Relaxation rate of a birth–death process with self-repressed production

A count n = 0, 1, 2, … rises by one at rate b(n) = n + 6/(n + 3) (division + self-repressed production) and falls by one at rate d(n) = 2n + 16n²/(n² + 25) (decay + sigmoidal predation). Bound the generator's gap Δ, with no cut-off on n.

Bounds are rounded outwards (lower ones down, upper ones up). Percentages come from the printed bounds.

For any observable f, the differences f(n+1) − f(n) decay under a tridiagonal matrix whose row n is −d(n), a(n) = b(n) + d(n+1), −b(n+1). Constants drop out, so its lowest level is Δ. A positive trial vector with successive ratios v(n) gives Chen's Barta-type bound Δ ≥ inf κ(n), κ = a(n) − d(n)/v(n−1) − b(n+1)v(n).
With v = 1, κ = (n⁶ + 9n⁵ + 83n⁴ + 1243n³ + 7918n² + 17850n + 16500)/[(n + 4)(n + 3)(n² + 2n + 26)(n² + 25)], and runs 55/26, 2.89, 3.23, 3.15, 2.86, 2.53, …. Its infimum is the limit n → ∞, so Δ ≥ 1.
With v = 21/20, κ = (19n⁷ + 890n⁶ + 7808n⁵ + 57442n⁴ + 602375n³ + 3463820n² + 7436250n + 6520500)/[420(n + 4)(n + 3)(n² + 2n + 26)(n² + 25)], and runs 207/104, 2.86, 3.32, 3.40, 3.25, 3.05, …. Its least value is at n = 0, so Δ ≥ 207/104.

From π(n+1)/π(n) = b(n)/d(n+1), the equilibrium π runs 0.45, 0.35, 0.14, 0.044, 0.012, 0.0033, …, with median 1. Hardy's inequality gives Δ ≥ 1/(4B), where B is the largest product of a tail's probability and the resistance Σ1/(πb) between it and the median. From the unrounded π, the largest on each side are 1/b(0) = 1/2 for n = 0 and 0.200 × 1.15 for n ≥ 2. So Δ ≥ 1/(4 × 0.5) ≥ 0.500.

To force κ ≥ x, take p(n) = b(n+1)v(n) from the pivots p(n) = a(n) − x − b(n)d(n)/p(n−1). Long values of b, d and a are shown to five digits, but used unrounded:
n | b | d | a | p at x = 2.61, rounded down | at 2.62, up
0 | 2 | 0 | 60/13 | 2.005 | 1.996
1 | 2.5 | 34/13 | 505/58 | 2.835 | 2.812
2 | 3.2 | 180/29 | 1142/85 | 3.819 | 3.752
3 | 4 | 174/17 | 748/41 | 4.913 | 4.713
4 | 34/7 | 584/41 | 160/7 | 6.165 | 5.558
5 | 5.75 | 18 | 6635/244 | 7.794 | 5.951
6 | 20/3 | 1308/61 | 3470/111 | 10.31 | 4.62
7 | 7.6 | 910/37 | 35.106 | – | −7.973
As p(6) ≥ (4/3)b(7), continue with v = 4/3. Then κ(7 + j) − 2.61 ≥ (50j⁷ + 3517j⁶ + 105067j⁵ + 1730459j⁴ + 17180819j³ + 104866762j² + 369616402j + 577191620)/[300(j + 11)(j + 10)(j² + 14j + 74)(j² + 16j + 89)] ≥ 0, so Δ ≥ 2.61. The pivot −7.973 shows that a finite block has a level at or below 2.62, so Δ ≤ 2.62.

The same two tests, with x optimized:
pivots kept | tail v | Δ ≥ | Δ ≤ | width over the best upper bound | seconds
2 | 21/20 | 2.39 | 3.39 | 38% | 0.2
4 | 11/10 | 2.589 | 2.75 | 6.2% | 0.2
6 | 11/10 | 2.6130 | 2.636 | 0.88% | 0.2
8 | 11/10 | 2.61490 | 2.6182 | 0.13% | 0.2
10 | 11/10 | 2.61510 | 2.61558 | 0.018% | 0.2
12 | 11/10 | 2.61512 | 2.61521 | 0.0034% | 0.2
14 | 11/10 | 2.61513 | 2.61515 | <0.001% | 0.2

So 2.61513 ≤ Δ ≤ 2.61515, a width of under 0.001% of the upper bound. Hardy reaches 19% of that bound, and v = 21/20 reaches 76%. The test function n has ⟨b⟩/Var n ≈ 2.48/0.938, about 1.01 times that bound (uncertified).